The order of levels in a linear-plus-cubic potential in two dimensions

(a) A particle in two dimensions has H = −∇² + V with V = r³ − r/4 (ħ²/2m = 1). Let E(n, ℓ) be the level with n radial nodes and angular momentum ℓ ≥ 0. Place E(1, 0) among the nodeless levels E(0, ℓ).
(b) As in (a), with V = r³ − 2r.

Bounds are rounded outwards (lower ones down, upper ones up). Percentages come from the rounded numbers as printed.

(a) Sector ℓ = 0. Here ∇²ψ = ψ″ + ψ′/r, with weight r. The harmonic potential V₀ = 9r²/4 has levels eₙ = (3/2)(4n + 2). Since
  V − V₀ + 25/12 = r³ − 9r²/4 − r/4 + 25/12 = r(r − 3/2)² + (3/4)(r − 5/3)² ≥ 0
min–max gives E(1, 0) ≥ 9 − 25/12 = 83/12.

Take φ = r² e^(−3r) and the orthogonal χ = (r − 1)φ. Matrix elements are taken as (g, Hh) = ∫(g′h′ + Vgh). Averaging over the normalized φ², ⟨rⁿ⁺¹⟩/⟨rⁿ⟩ = (n + 6)/6, so ⟨1/r²⟩ = 9/5, ⟨1/r⟩ = 6/5, ⟨r⟩ = 1, ⟨r²⟩ = 7/6, ⟨r³⟩ = 14/9, ⟨r⁴⟩ = 7/3 and ⟨r⁵⟩ = 35/9. Then
  (φ, Hφ) = ⟨r³ − r/4 + 9 − 12/r + 4/r²⟩ = 14/9 − 1/4 + 9 − 72/5 + 36/5 = 559/180
  (φ, Hχ) = ⟨r⁴ − r³ − r²/4 + 37r/4 − 24 + 18/r − 4/r²⟩ = 7/3 − 14/9 − 7/24 + 37/4 − 24 + 108/5 − 36/5 = 49/360
  (χ, Hχ) = ⟨r⁵ − 2r⁴ + 3r³/4 + 19r²/2 − 145r/4 + 48 − 24/r + 4/r²⟩ = 35/9 − 14/3 + 7/6 + 133/12 − 145/4 + 48 − 144/5 + 36/5 = 73/45
  ‖χ‖² = ⟨r² − 2r + 1⟩ = 7/6 − 2 + 1 = 1/6
The Ritz values solve (E − 559/180)(E − 146/15) = 2401/21600, so E(0, 0) ≤ 2311/360 − √((1193/360)² + 2401/21600) < 3.09 and E(1, 0) ≤ 2311/360 + √((1193/360)² + 2401/21600) < 9.76.

Sector ℓ = 1, where ψ = rf(r) times a harmonic and the weight is r³. The state f = e^(−a²r²/2) has ⟨rⁿ⁺²⟩/⟨rⁿ⟩ = (n + 4)/(2a²) and ⟨r⟩ = 3√π/(4a), and kinetic energy 2a². So ⟨H⟩ = 2a² + 15√π/(8a³) − 3√π/(16a), which has a minimum near a = 1.19, and a = 5/4 gives E(0, 1) ≤ 25/8 + 24√π/25 − 3√π/20 = 25/8 + 81√π/100 < 4.57.

Sector ℓ = 3, where ψ = r³f(r) times a harmonic and the weight is r⁷. Here H ≥ inf U with U = V + div W − W² and div W = W′ + 7W/r. For W = 3r/2,
  div W = 12 and W² = 9r²/4
  U = r³ − 9r²/4 − r/4 + 12
  U − 119/12 = r³ − 9r²/4 − r/4 + 25/12 = r(r − 3/2)² + (3/4)(r − 5/3)² ≥ 0
so E(0, 3) ≥ 119/12 > 9.91.

So E(0, 1) < E(1, 0) < E(0, 3), with 6.91 ≤ E(1, 0) ≤ 9.76, a width of 50% of its numerical height above E(0, 0). These bounds don't place E(0, 2). Numerically (uncertified), E(1, 0) ≈ 7.635, E(0, 0) ≈ 1.990, E(0, 1) ≈ 4.509, E(0, 2) ≈ 7.308 and E(0, 3) ≈ 10.307.

(b) Sector ℓ = 0. Here ∇²ψ = ψ″ + ψ′/r, with weight r. Let ξ = P exp(−∫W dr) have one node. States that vanish at ξ's node form a subspace of codimension one, on which Barta's argument works on each side, so E(1, 0) ≥ inf U with U = Hξ/ξ = V + div W − W² + (2WP′ − ∇²P)/P and div W = W′ + W/r. W is chosen to cancel the pole, and primes mean d/dr. Take P = r − 14/15 and W = 5r/3 − 257/252. Then
  2WP′ − ∇²P = 10r/3 − 257/126 − 1/r = (10/3 + 15/(14r))(r − 14/15)
  V + div W − W² = r³ − 25r²/9 + 529r/378 + 145631/63504 − 257/(252r)
  U = r³ − 25r²/9 + 529r/378 + 357311/63504 + 13/(252r)
  r(U − 24/5) = r⁴ − 25r³/9 + 529r²/378 + 262459r/317520 + 13/252 = r(r − 19/12)²(r + 7/18) + (125/1008)(r − 3/5)² + 101r/211680 + 1/144 ≥ 0
so E(1, 0) ≥ 24/5 = 4.8.

Take φ = r² e^(−3r) and the orthogonal χ = (r − 1)φ. Averaging over the normalized φ², ⟨rⁿ⁺¹⟩/⟨rⁿ⟩ = (n + 6)/6, so ⟨1/r²⟩ = 9/5, ⟨1/r⟩ = 6/5, ⟨r⟩ = 1, ⟨r²⟩ = 7/6, ⟨r³⟩ = 14/9, ⟨r⁴⟩ = 7/3 and ⟨r⁵⟩ = 35/9. Then
  (φ, Hφ) = ⟨r³ − 2r + 9 − 12/r + 4/r²⟩ = 14/9 − 2 + 9 − 72/5 + 36/5 = 61/45
  (φ, Hχ) = ⟨r⁴ − r³ − 2r² + 11r − 24 + 18/r − 4/r²⟩ = 7/3 − 14/9 − 7/3 + 11 − 24 + 108/5 − 36/5 = −7/45
  (χ, Hχ) = ⟨r⁵ − 2r⁴ − r³ + 13r² − 38r + 48 − 24/r + 4/r²⟩ = 35/9 − 14/3 − 14/9 + 91/6 − 38 + 48 − 144/5 + 36/5 = 37/30
  ‖χ‖² = ⟨r² − 2r + 1⟩ = 7/6 − 2 + 1 = 1/6
The Ritz values solve (E − 61/45)(E − 37/5) = 98/675, so E(0, 0) ≤ 197/45 − √((136/45)² + 98/675) < 1.332 and E(1, 0) ≤ 197/45 + √((136/45)² + 98/675) < 7.424.

Sector ℓ = 1, where ψ = rf(r) times a harmonic and the weight is r³. The state f = e^(−a²r²/2) has ⟨rⁿ⁺²⟩/⟨rⁿ⟩ = (n + 4)/(2a²) and ⟨r⟩ = 3√π/(4a), and kinetic energy 2a². So ⟨H⟩ = 2a² + 15√π/(8a³) − 3√π/(2a), which has a minimum near a = 1.11, and a = 7/6 gives E(0, 1) ≤ 49/18 + 405√π/343 − 9√π/7 = 49/18 − 36√π/343 < 2.537.

Sector ℓ = 3, where ψ = r³f(r) times a harmonic and the weight is r⁷. Here H ≥ inf U with U = V + div W − W² and div W = W′ + 7W/r. For W = 11r/5 − 39/20 + 21/(20r),
  div W = 88/5 − 273/(20r) + 63/(10r²) and W² = 121r²/25 − 429r/50 + 3369/400 − 819/(200r) + 441/(400r²)
  U = r³ − 121r²/25 + 329r/50 + 3671/400 − 1911/(200r) + 2079/(400r²)
  r²(U − 1567/210) = r⁵ − 121r⁴/25 + 329r³/50 + 14411r²/8400 − 1911r/200 + 2079/400 = (r − 7/4)²[r(r − 4/3)² + (199/150)(r − 9/8)² + 5r/144 + 69/8960] + (155/5376)(r − 21/20)² ≥ 0
so E(0, 3) ≥ 1567/210 > 7.461.

So E(0, 1) < E(1, 0) < E(0, 3), with 4.800 ≤ E(1, 0) ≤ 7.424, a width of 53% of its numerical height above E(0, 0). These bounds don't place E(0, 2). Numerically (uncertified), E(1, 0) ≈ 5.4649, E(0, 0) ≈ 0.5060, E(0, 1) ≈ 2.4566, E(0, 2) ≈ 4.8580 and E(0, 3) ≈ 7.5387.